Effective mass along ∇x from the ground state's density, in a base-centred monoclinic lattice with space group Cc

In the infinite continuum, H = −∇² + (∇²√ρ)/√ρ has ground state √ρ, where

ρ = 1 − 0.2 C₁ + 0.3 C₂ − 0.3 C₃
C₁ = cos x cos y
C₂ = sin(x − z) sin y
C₃ = sin 2x

The coordinates are the phases of the reciprocal basis vectors, in which ∇² = ∂x² + 0.5∂x∂z + 0.75∂y² + 2∂z². For small k along ∇x the lowest band is φ|k|². Bound φ = m/m*, which is also a mean-field condensate's superfluid fraction at this density.

Bounds are rounded outwards (lower ones down, upper ones up). Percentages come from the printed numbers.

For periodic u, the state √ρ exp(iκ(x + u)) has energy κ²J, where J = ⟨ρ|∇(x + u)|²⟩ is a mean over the cell. The best u is exact to order κ², so φ = min J. Subdividing the cell proves 0.36 ≤ ρ ≤ 1.64, so φ ≥ 0.36. By Cauchy–Schwarz, any conserved current also gives a lower bound. A uniform one gives φ ≥ 1/⟨1/ρ⟩ ≥ 0.91. At fixed x, ρ averages to 1 − 0.3 sin 2x, so the best u(x) gives the harmonic mean of that, φ ≤ 0.954.

Any u has a residual r = ∇·ρ∇(x + u), and correcting it would lower J by exactly ⟨r (−∇·ρ∇)⁻¹ r⟩. Replacing ρ there by its extremes puts the minimum between J − R/0.36 and J − R/1.64, where R = ⟨r (−∇²)⁻¹ r⟩. These 14 waves are needed, with −∇²f = tf:

wave | t | mean square
f₁ = sin x cos y | 1.75 | 1/4
f₂ = cos(x − z) sin y | 3.25 | 1/4
f₃ = cos 2x | 4 | 1/2
f₄ = cos x cos y | 1.75 | 1/4
f₅ = sin 2x | 4 | 1/2
f₆ = sin(x + z) sin y | 4.25 | 1/4
f₇ = sin 2y cos z | 5 | 1/4
f₈ = sin 2x cos 2y | 7 | 1/4
f₉ = cos(2x − z) sin 2y | 8 | 1/4
f₁₀ = cos 3x cos y | 9.75 | 1/4
f₁₁ = sin(2x − 2z) | 10 | 1/2
f₁₂ = sin(3x − z) sin y | 10.25 | 1/4
f₁₃ = sin(2x − 2z) cos 2y | 13 | 1/4
f₁₄ = sin 4x | 16 | 1/2

∇x·∇C₁ = −f₁, ∇x·∇C₂ = 0.75 f₂ and ∇x·∇C₃ = 2 f₃. So u = 0 has r = 0.2 f₁ + 0.225 f₂ − 0.6 f₃ and R = 0.2²×(1/4)/1.75 + 0.225²×(1/4)/3.25 + 0.6²×(1/2)/4 ≈ 0.05461, giving 0.848 ≤ φ ≤ 0.967, which gains nothing from below. Next vary u in f₁, f₂ and f₃.

−∇·(C₁∇f₁) = (1/2) f₅ + (7/8) f₈
−∇·(C₂∇f₁) = (7/16) f₇ − (13/16) f₉
−∇·(C₃∇f₁) = −(1/8) f₄ − (15/8) f₁₀
−∇·(C₁∇f₂) = (13/16) f₇ + (19/16) f₉
−∇·(C₂∇f₂) = (5/4) f₁₁ − (13/8) f₁₃
−∇·(C₃∇f₂) = (7/8) f₆ + (19/8) f₁₂
−∇·(C₁∇f₃) = f₄ + 3 f₁₀
−∇·(C₂∇f₃) = −(5/4) f₆ + (11/4) f₁₂
−∇·(C₃∇f₃) = 4 f₁₄

With coefficients c₁, c₂ and c₃, J = 1 − 0.1 c₁ − 0.1125 c₂ + 0.6 c₃ + 0.4375 c₁² + 0.8125 c₂² + 2 c₃². Near its minimum, u = 0.11 f₁ + 0.07 f₂ − 0.15 f₃ has J ≈ 0.94540 and
r = 0.0075 f₁ − 0.0025 f₂ − 0.034125 f₄ + 0.011 f₅ − 0.037875 f₆ − 0.0030625 f₇ + 0.01925 f₈ + 0.0434375 f₉ − 0.151875 f₁₀ − 0.02625 f₁₁ + 0.173625 f₁₂ + 0.034125 f₁₃ − 0.18 f₁₄.
Then R ≈ 0.00274 (its largest parts being 37% from f₁₄, 27% from f₁₂ and 22% from f₁₀), so 0.9377 ≤ φ ≤ 0.9438. The best u has the symmetry of ∇x·∇ρ, and all such waves up to a cutoff give:

symmetrized waves in u | J ≤ | φ ≥ | φ ≤ | width/(1 − φ) | time
7 with t ≤ 4 | 0.9453 | 0.9380 | 0.9437 | 9.9% | 2 ms
19 with t ≤ 8 | 0.9451 | 0.9382 | 0.9436 | 9.3% | 1 ms
46 with t ≤ 14 | 0.9436 | 0.9403 | 0.9429 | 4.5% | 2 ms
104 with t ≤ 24.25 | 0.94239 | 0.94201 | 0.94231 | 0.52% | 4 ms
231 with t ≤ 41 | 0.942238 | 0.942217 | 0.942234 | 0.029% | 9 ms
462 with t ≤ 66.25 | 0.9422293 | 0.9422277 | 0.9422290 | 0.0023% | 31 ms

So 1.0613131 ≤ m*/m ≤ 1.0613146. Second order in ρ − 1 gives 1 − 0.05461, which is provably too high, by about 5.5% of 1 − φ. Along ∇y, φ lies in [0.9901, 0.9902], so that direction is lighter. Along ∇z, φ lies in [0.9873, 0.9874], so that direction is lighter.

Changing the modulation gives:

ρ | second order | certified φ
1 − 0.1 C₁ + 0.15 C₂ − 0.15 C₃ | 0.9863 | [0.9861, 0.9862]
1 + 0.3 C₂ − 0.3 C₃ | 0.9511 | [0.9489, 0.9490]
1 − 0.2 C₁ − 0.3 C₃ | 0.9493 | [0.9472, 0.9473]
1 − 0.2 C₁ + 0.3 C₂ | 0.9904 | [0.9902, 0.9903]